Stability against breakup of α p K⁻ K⁻ K⁻

Five point charges move in continuous three-dimensional space, with H = Σ pᵢ²/2mᵢ + Σᵢ<ⱼ qᵢqⱼ/rᵢⱼ and ħ = 1. Particles 1 to 5 are α, p, K⁻, K⁻, K⁻, with charges +2, +1, −1, −1, −1 and masses 35.28, 8.88, 4.672, 4.672, 4.672 in muon masses, so that energies are in muonic hartree. Only Coulomb forces act, and nothing decays. E is the bottom of the spectrum, at zero total momentum. No exclusion principle is imposed, as if identical particles were bosons or all had different internal states. Labels such as 13 name groups of particles. Is there a bound state, and by how much?

All bounds are rounded outwards (lower ones down, upper ones up), with T and the required −V rounded up. Percentages come from the printed numbers and, except the first trial function's, are rounded down.

By the HVZ theorem the continuum starts at the lowest breakup into two fragments. A trial energy proves binding only against lower bounds on those. A fragment with no attraction counts as 0, and a pair with attraction −g/r and ν = 1/mᵢ + 1/mⱼ has −g²/(2ν). Triples are bounded below by a verified local energy (Barta) or by their pairs, and quadruples by a splitting into triples. Upper bounds come from Gaussians or from their own breakups. Rounded outwards:
13 (α K⁻), 14, 15: g = 2, ν = 1/35.28 + 1/4.672, energy [−8.2514, −8.2513]
23 (p K⁻), 24, 25: g = 1, ν = 1/8.88 + 1/4.672, energy [−1.5307, −1.5306]
123 (α p K⁻), 124, 125: [−8.2612, −8.2513], not shown to be below its pair 13
134 (α K⁻ K⁻), 135, 145: [−11.9533, −11.9289], at least 44% below its pair 13
234 (p K⁻ K⁻), 235, 245: [−1.6115, −1.5997], at least 4.5% below its pair 23
1234 (α p K⁻ K⁻), 1235, 1245: [−12.1398, −11.9289]
1345 (α K⁻ K⁻ K⁻): [−13.0366, −12.4861]
2345 (p K⁻ K⁻ K⁻): [−2.2998, −1.5997]

The breakups, up to symmetry, are:
fragments | their charges | energy
134 + 25 | 0, 0 | [−13.4840, −13.4595]
1345 + 2 | −1, +1 | [−13.0366, −12.4861]
1234 + 5 | +1, −1 | [−12.1398, −11.9289]
234 + 15 | −1, +1 | [−9.8629, −9.8510]
123 + 45 | +2, −2 | [−8.2612, −8.2513]
2345 + 1 | −2, +2 | [−2.2998, −1.5997]
345 + 12 | −3, +3 | 0
The lowest is 134 + 25.

A first trial function is exp(−Σ aᵢⱼrᵢⱼ²), with a₁₃ = a₁₄ = a₁₅ = 8.2, a₂₃ = a₂₄ = a₂₅ = 0.78 and the rest zero. Its kinetic energy is (3/2)Σaν ≈ (3/2)(3 × 8.2 × 0.2424 + 3 × 0.78 × 0.3267) ≈ 10.09. Each ⟨1/r⟩ is √(8/(πΩ)), where Ω is the pair's resistance in a network of conductances aᵢⱼ: Ω₁₂ = 0.4680, Ω₁₃ = Ω₁₄ = Ω₁₅ = 0.1149, Ω₂₃ = Ω₂₄ = Ω₂₅ = 0.5016, Ω₃₄ = Ω₃₅ = Ω₄₅ = 0.2227. The potential energy is 2 × 2.333 − 6 × 4.708 − 3 × 2.253 + 3 × 3.382 ≈ −20.20. The total, about −10.11, is 25% short of −13.4840.

Sums of such Gaussians, symmetrized and with every aᵢⱼ locally optimized as a random search adds terms, under a growing cap on their widths, give in ball arithmetic the upper bounds U. Margins are relative, and rounded down.
Gaussians | U | margin below −13.4840 | below −13.4595 (no proof) | seconds
1 | −12.38 | −8.19% | −8.03% | 0.03
4 | −13.76 | 2.04% | 2.23% | 0.1
12 | −14.12 | 4.71% | 4.90% | 0.7
35 | −14.2087 | 5.37% | 5.56% | 2.2
100 | −14.2240 | 5.48% | 5.68% | 7.3
300 | −14.2260 | 5.50% | 5.69% | 43

U first passes −13.4840 with four Gaussians. The system is bound, by at least 0.742. A separate splitting of H into triples gives E ≥ −16.979, so the binding energy is at most 3.52.

In the last trial state (⟨1/r⟩ is rounded so as to raise the energy, and ⟨r⟩ is uncertified):
pairs | qᵢqⱼ | ⟨1/r⟩ | ⟨r⟩ | ⟨r⟩ of the pair alone
12 | +2 | 2.3874 | 0.511 | –
13, 14, 15 | −2 | 5.7904 | 0.292 | 0.182
23, 24, 25 | −1 | 2.6322 | 0.521 | 0.490
34, 35, 45 | +1 | 3.1376 | 0.439 | –
Its potential energy is thus V ≤ −28.451, and its kinetic energy is found to be T ≤ 54.764/m₁ + 6.0507/m₂ + 18.677/m₃ + 18.677/m₄ + 18.677/m₅. For other masses the same state, best dilated, gives E ≤ −V²/(4T). That proves binding if it's below each breakup whose fragments don't have opposite charges, since a 1/r tail binds any that do. For a fragment of three or more, lighter particles keep the lower bound, and ones f times as heavy at worst multiply it by f. For example:
change | T | E ≤ | those breakups ≥ | verdict
m₁ × 0.8 | 14.615 | −13.846 | −13.484 (134 + 25) | bound
m₁ × 1.25 | 13.917 | −14.540 | −16.473 (134 + 25) | undecided
m₂ × 0.8 | 14.397 | −14.056 | −13.363 (134 + 25) | bound
m₂ × 1.25 | 14.091 | −14.361 | −13.598 (134 + 25) | bound
m₃ × 0.8 | 15.227 | −13.289 | −13.484 (134 + 25) | undecided
m₃ × 1.25 | 13.428 | −15.070 | −16.473 (134 + 25) | undecided
m₃, m₄ and m₅ × 0.8 | 17.225 | −11.748 | −13.269 (134 + 25) | undecided
m₃, m₄ and m₅ × 1.25 | 11.829 | −17.107 | −16.704 (134 + 25) | bound
At the original masses it's enough that −V ≥ 27.702 > √(4 × 14.227 × 13.4840). The repulsions add up to at most 14.19 and can only raise thresholds, so they could all be 5.2% stronger.